Rabi-coupled bosons on the honeycomb lattice at filling 1

Each site of the infinite honeycomb lattice holds any number of bosons a and b, with n = n_a + n_b. A site has 3 neighbours.
H = −Σ_⟨ij⟩ K_ij + Σ u_i, with K_ij = a_i†a_j + b_i†b_j + h.c. and u = 5n_a(n_a − 1) + 5n_b(n_b − 1) + 20n_a n_b − (3/2)(a†b + b†a).
Bound e, the lowest energy per site at mean density ⟨n⟩ = 1.

Bounds and percentage ranges are rounded outwards (lower ends down, upper ends up). Gaps and other percentages come from the printed numbers.

Anderson's bound writes H as a sum of overlapping cluster Hamiltonians h, each at least its lowest level. Single bonds need no chemical potential here. Each h conserves N = Σ n, so small N can be diagonalized (levels at or near the minimum are rounded down, to certified floors). For the tail of large N, h is bounded by a sum of one-site floors, since ±K_ij ≤ n_i + n_j, and minimizing over the composition, with a†b + b†a ≤ n, gives u ≥ 5n² − (13/2)n.
A bond has h = −K₁₂ + (1/3)(u₁ + u₂). On |b, b⟩, |a, b⟩, |a, a⟩, |b², 0⟩, |ab, 0⟩, |a², 0⟩ (symmetrized) it is [0, −½√2, 0, −2, 0, 0; −½√2, 0, −½√2, 0, −2, 0; 0, −½√2, 0, 0, 0, −2; −2, 0, 0, 10/3, −½√2, 0; 0, −2, 0, −½√2, 20/3, −½√2; 0, 0, −2, 0, −½√2, 10/3]. For N = 0…2 the lowest levels are 0, −1.5, −1.753. For whole n the floor is (5/3)n² − (19/6)n ≥ 2n − 11/3 on each end, so h ≥ 2N − 22/3, which is at least −1.3334 from N = 3 on. So e ≥ 3/2 × (−1.753) ≥ −2.630.

For the star of bonds around a site, let h be 0.72u − 2.49n at the centre, plus the mean of 0.28u + 0.19n − 1.5K over its 3 neighbours. For N = 0…8 the lowest levels are 0, −3.773, −4.208, −4.442, −4.4492, −3.83, −2.943, −1.809, −0.363. For whole n the floor is 3.6n² − 8.67n ≥ n − 6.07 on the centre and (7/15)n² − (313/300)n ≥ n − 2.22 on each of 3 tips, so h ≥ N − 12.73, which is at least −3.73 from N = 9 on. The stars add up to H with u replaced by u − 2.3n, so e ≥ 2.3 − 4.4492 ≥ −2.150.

Trial states bound e from above. The best Gutzwiller product of one-site states that was found has probabilities P(0), P(1), … ≈ 0.066, 0.868, 0.065, 0.001, <0.001, … with |⟨a⟩| = 0.41 and |⟨b⟩| = 0.41. From its unrounded amplitudes, on-site energy −0.6438 and hopping −0.9859 give e ≤ −1.629. Products of clusters of 2 sites, holding 1/3 of the bonds, give −1.706. Those of 3 sites, holding 4/9 of the bonds, give −1.736. A pair gas starts from n = 1 everywhere, each site in its lowest state, with energy −1.5. Exciting a bond to the normalized first-order correction to its two sites costs Δ = 13.07, with matrix element τ = 1.946. Let ψ be the square root of a distribution that excites disjoint bonds with weight y² each, y = 0.14. As ψ ≥ 0 and no off-diagonal element of H is positive, other hops can be dropped, and a bond that is excited with probability w adds at most w(Δ − 2τ/y). The monomer–dimer recursion gives w ≥ 0.01787. With 3/2 bonds per site that adds at most −0.394, so e ≤ −1.894.

In the table, a cluster's bonds first have equal weights within a class, each with its share of its ends. Then each u, n and bond gets its own weight. The chemical potential is optimized for every entry. Sectors up to the listed N are certified one by one, on symmetric states, which hold the lowest level by Perron–Frobenius. A double star is a bond and every bond that touches it. Gaps from the reweighted bounds to −1.894 are relative to T = 0.745, the size of the retained hopping energy in the pair gas.
clusters | sites | N ≤ | states in the largest sector | e ≥ (equal) | e ≥ (reweighted) | gap | seconds
bonds | 2 | 18 | 670 | −2.630 | −2.630 | 99% | 0.2
pairs of adjacent bonds | 3 | 6 | 246 | −2.352 | −2.306 | 55% | 0.2
stars | 4 | 8 | 1324 | −2.199 | −2.150 | 34% | 0.4
double stars | 6 | 13 | 361760 | −2.139 | −2.065 | 23% | 240
hexagons | 6 | 11 | 59908 | −2.158 | −2.158 | 35% | 6

Once averaged over the lattice's symmetries, a state has the same ⟨n⟩, ⟨u⟩ and ⟨K⟩ throughout each class, and reweighting exploits that. The optimum of the equally weighted double stars has these uncertified averages:
part | averages | its best share of the class's u or K
α: 2 sites of degree 3 | ⟨n⟩ = 1.00, ⟨u⟩ = −0.69 | 0.84
β: 4 sites of degree 1 | ⟨n⟩ = 1.00, ⟨u⟩ = −1.02 | 0.16
1 bond α–α | ⟨K⟩ = 0.69 | 0.36
4 bonds α–β | ⟨K⟩ = 0.92 | 0.64
After reweighting, ⟨u⟩ = −0.79 on sites and ⟨K⟩ = 0.85 on bonds. Leaving the weights of n, of u or of the bonds unoptimized gives −2.092, −2.126 or −2.104. With all weights free, also making equivalent sites agree on every P(n) up to n = 4 gives −2.063. At the reweighted optimum (−2.065) the 6-site cluster has N = 6. Thus −2.063 ≤ e ≤ −1.894, and the Gutzwiller bound is too high by 35% to 59% of T.

With the hopping scaled by s, using reweighted stars:
s | e ≥ | Gutzwiller e ≤
1/4 | −1.532 | −1.500
1/2 | −1.640 | −1.500
3/4 | −1.842 | −1.500
5/4 | −2.554 | −1.950
3/2 | −3.037 | −2.373
2 | −4.162 | −3.397
As e is concave in s, the true hopping energy at s = 1 is at least (−4.162 + 1.894)/1 = −2.268 and at most (−1.894 + 1.64)/0.5 = −0.508.